Choosing moments to bound the energy of the anion of imidazole in the Hubbard model

The neutral parent is C₃H₄N₂, with the SMILES c1c[nH]cn1. Its five heavy atoms, numbered in that order, have one π orbital each, and the five bonds are 1–2–3–4–5 and 1–5. The Hamiltonian is H = −t Σ hᵢⱼ + Σ εᵢnᵢ + U Σ nᵢ↑nᵢ↓, where hᵢⱼ = Σσ (c†ᵢσ cⱼσ + h.c.) hops along a bond. Here t = 1 and U = 6, so energies are in units of t. The site energy εᵢ is −4.5 on nitrogen 3, −0.5 on nitrogen 5, and 0 elsewhere.

E₀ is the lowest energy of this finite lattice model with seven π electrons. Which of 11 families of constraints raise a lower bound on it most cheaply?

Bounds are rounded outwards (lower ones down, upper ones up), and in the table of candidates, shares between 1.5% and 2% are rounded down. Unless stated otherwise, gaps and percentages come from the printed numbers.

The Hückel levels are −4.929, −1.698, −0.679, 0.840 and 1.466, so seven free electrons leave an open shell, with one in the orbital at 0.840, at a total of −13.77. With the interaction, the best determinant found gives E₀ ≤ 0.04469, and a numerical eigenvector of spin 1/2 over 50 determinants gives E₀ ≤ −0.40793. Their difference, 0.45262, serves as the correlation energy.

A ground state chosen with total Sᶻ = ½ makes the matrix ⟨A†B⟩ positive semidefinite for A, B in any list of operators, and has ⟨A†(Σnᵢ − 7)⟩ = ⟨A†(Sᶻ − ½)⟩ = 0, so the least ⟨H⟩ under these conditions is a lower bound. The first list has 1, cᵢσ, nᵢ, nᵢ↑nᵢ↓, cᵢ↑cᵢ↓, the spins Sᵢ and their adjoints. Operators that lead to an impossible sector are set to annihilate the state. There are 145 unknown moments, and the bound is −1.77260. No state has the optimal moments found. They make atom 1 empty, single and double with probabilities p₀ = 0.000, p₁ = 0.911 and p₂ = 0.089, for which Cauchy–Schwarz limits √(⟨h₁₂⟩² + ⟨h₁₅⟩²) to √(8p₁)(√p₀ + √p₂) = 0.81, yet they have √(1.456² + 1.153²) = 1.86.

At atom 1 the equations of motion are
  [c₁↑, H] = −c₂↑ − c₅↑ + 6n₁↓c₁↑,
  [n₁↓c₁↑, H] = 6n₁↓c₁↑ − (n₁↓c₂↑ − S⁻₁c₂↓ + c†₂↓c₁↑c₁↓) − (n₁↓c₅↑ − S⁻₁c₅↓ + c†₅↓c₁↑c₁↓).
They suggest some of these 11 candidates, each taken together with adjoints, spin-rotated images and i ↔ j:
- Hubbard operators: nᵢ↓cᵢ↑ on the 5 atoms
- bond hops: c†ᵢσ cⱼσ′ on the 5 bonds
- bond pairs: cᵢσ cⱼσ′ on the 5 bonds
- spin-dressed electrons: Sᶻᵢcⱼ↑ + S⁻ᵢcⱼ↓ on the 5 bonds
- pair-dressed holes: c†ⱼ↓cᵢ↑cᵢ↓ on the 5 bonds
- electron triples: cᵢ↑cᵢ↓cⱼ↑ on the 5 bonds
- assisted hops: Σσ (nᵢ,−σ − ½)c†ᵢσ cⱼσ on the 5 bonds
- distant charge dressings: nᵢcₖ↑ on the 5 pairs i, k two bonds apart
- distant hops: c†ᵢσ cₖσ′ on the 5 pairs i, k two bonds apart
- three-site operators: the spin-½ parts of c†cc, one factor per atom, on the 5 connected triples
- two-site density matrices: ρ ⪰ 0 on the 5 bonds

Each round tries every candidate left. The table gives the share of the remaining gap that it closes, and in brackets the moments that it adds. Of those that close at least 2% and a third of the round's largest share, the best per added moment is kept. A row ends when its family is kept. We stop after six rounds. Figures for sets whose bounds aren't printed use unrounded values.

candidate | round 1 | round 2 | round 3 | round 4 | round 5 | round 6
Hubbard operators | 67% (60) | 65% (30)
bond hops | 79% (240) | 61% (220) | 29% (220) | 12% (175) | 4% (155) | 16% (115)
bond pairs | 37% (110) | 32% (90) | 9% (90) | 1.6% (75) | 2% (45) | 4% (45)
spin-dressed electrons | 0% (175) | 34% (145) | 62% (205)
pair-dressed holes | 55% (140) | 44% (120) | 26% (180) | 40% (290)
electron triples | 0% (130) | 0% (110) | 0% (110) | 2% (100) | 10% (40) | 8% (40)
assisted hops | 57% (215) | 47% (185) | 32% (180) | 1% (180) | 6% (150) | 14% (120)
distant charge dressings | 1% (160) | 16% (160) | 13% (190) | 24% (310) | 45% (385)
distant hops | 7% (240) | 19% (240) | 5% (220) | 1% (175) | 3% (165) | 7% (135)
three-site operators | <0.1% (725) | 9% (725) | 11% (875) | 64% (1165) | 82% (1115) | 99% (1140)
two-site density matrices | 63% (30)

round | added | moments | largest block | seconds for the kept set | E₀ ≥ | gap/correlation energy
1 | two-site density matrices | 175 | 14 | 0.2 | −0.90798 | 110%
2 | Hubbard operators | 205 | 14 | 0.2 | −0.58113 | 38%
3 | spin-dressed electrons | 410 | 20 | 0.4 | −0.47329 | 14%
4 | pair-dressed holes | 700 | 30 | 0.7 | −0.44739 | 8.7%
5 | distant charge dressings | 1085 | 40 | 2.1 | −0.42952 | 4.8%
6 | three-site operators | 2225 | 70 | 21 | −0.40812 | 0.042%

The spin-dressed electrons work together with the two-site density matrices: they raise the bound by under 0.001 in round 1, but by 0.170 in round 2. Once the Hubbard operators are in, the gain from bond hops falls from 0.307 to 0.050. Leaving one family out of the final set multiplies its gap by 1.38 (two-site density matrices), 282 (Hubbard operators), 256 (spin-dressed electrons), 32 (pair-dressed holes), 38 (distant charge dressings) and 114 (three-site operators).

Here are some uncertified moments of the optima found, beside the trial state's. Spin correlations are left out where the energy needn't fix them yet.

moment | round 1 | round 2 | round 6 | trial state
⟨n₁⟩ | 1.274 | 1.271 | 1.241 | 1.241
⟨n₂⟩ | 1.192 | 1.169 | 1.183 | 1.183
⟨n₃⟩ | 1.875 | 1.904 | 1.929 | 1.929
⟨n₄⟩ | 1.219 | 1.210 | 1.220 | 1.220
⟨n₅⟩ | 1.441 | 1.446 | 1.427 | 1.427
⟨n₁↑n₁↓⟩ | 0.297 | 0.302 | 0.280 | 0.280
⟨n₂↑n₂↓⟩ | 0.206 | 0.187 | 0.203 | 0.203
⟨n₃↑n₃↓⟩ | 0.875 | 0.904 | 0.929 | 0.929
⟨n₄↑n₄↓⟩ | 0.226 | 0.220 | 0.229 | 0.229
⟨n₅↑n₅↓⟩ | 0.455 | 0.464 | 0.448 | 0.448
⟨h₁₂⟩ | 0.994 | 0.982 | 0.991 | 0.992
⟨h₁₅⟩ | 1.045 | 1.008 | 1.007 | 1.008
⟨h₂₃⟩ | 0.569 | 0.435 | 0.357 | 0.357
⟨h₃₄⟩ | 0.555 | 0.411 | 0.337 | 0.337
⟨h₄₅⟩ | 0.940 | 0.915 | 0.856 | 0.857
⟨S₁·S₂⟩ | – | – | −0.318 | −0.319
⟨S₁·S₅⟩ | – | – | −0.157 | −0.157
⟨S₂·S₃⟩ | – | – | 0.003 | 0.003
⟨S₃·S₄⟩ | – | – | 0.006 | 0.006

The mean occupations per one-electron orbital, each rounded on its own, are:

level | round 1 | round 2 | round 6 | trial state
−4.929 | 1.998 | 1.998 | 1.998 | 1.998
−1.698 | 1.967 | 1.913 | 1.888 | 1.888
−0.679 | 1.947 | 1.811 | 1.772 | 1.772
0.840 | 0.547 | 0.936 | 1.037 | 1.038
1.466 | 0.541 | 0.342 | 0.304 | 0.303

With the multipliers checked in interval arithmetic, the families kept give −0.40812 ≤ E₀ ≤ −0.40793.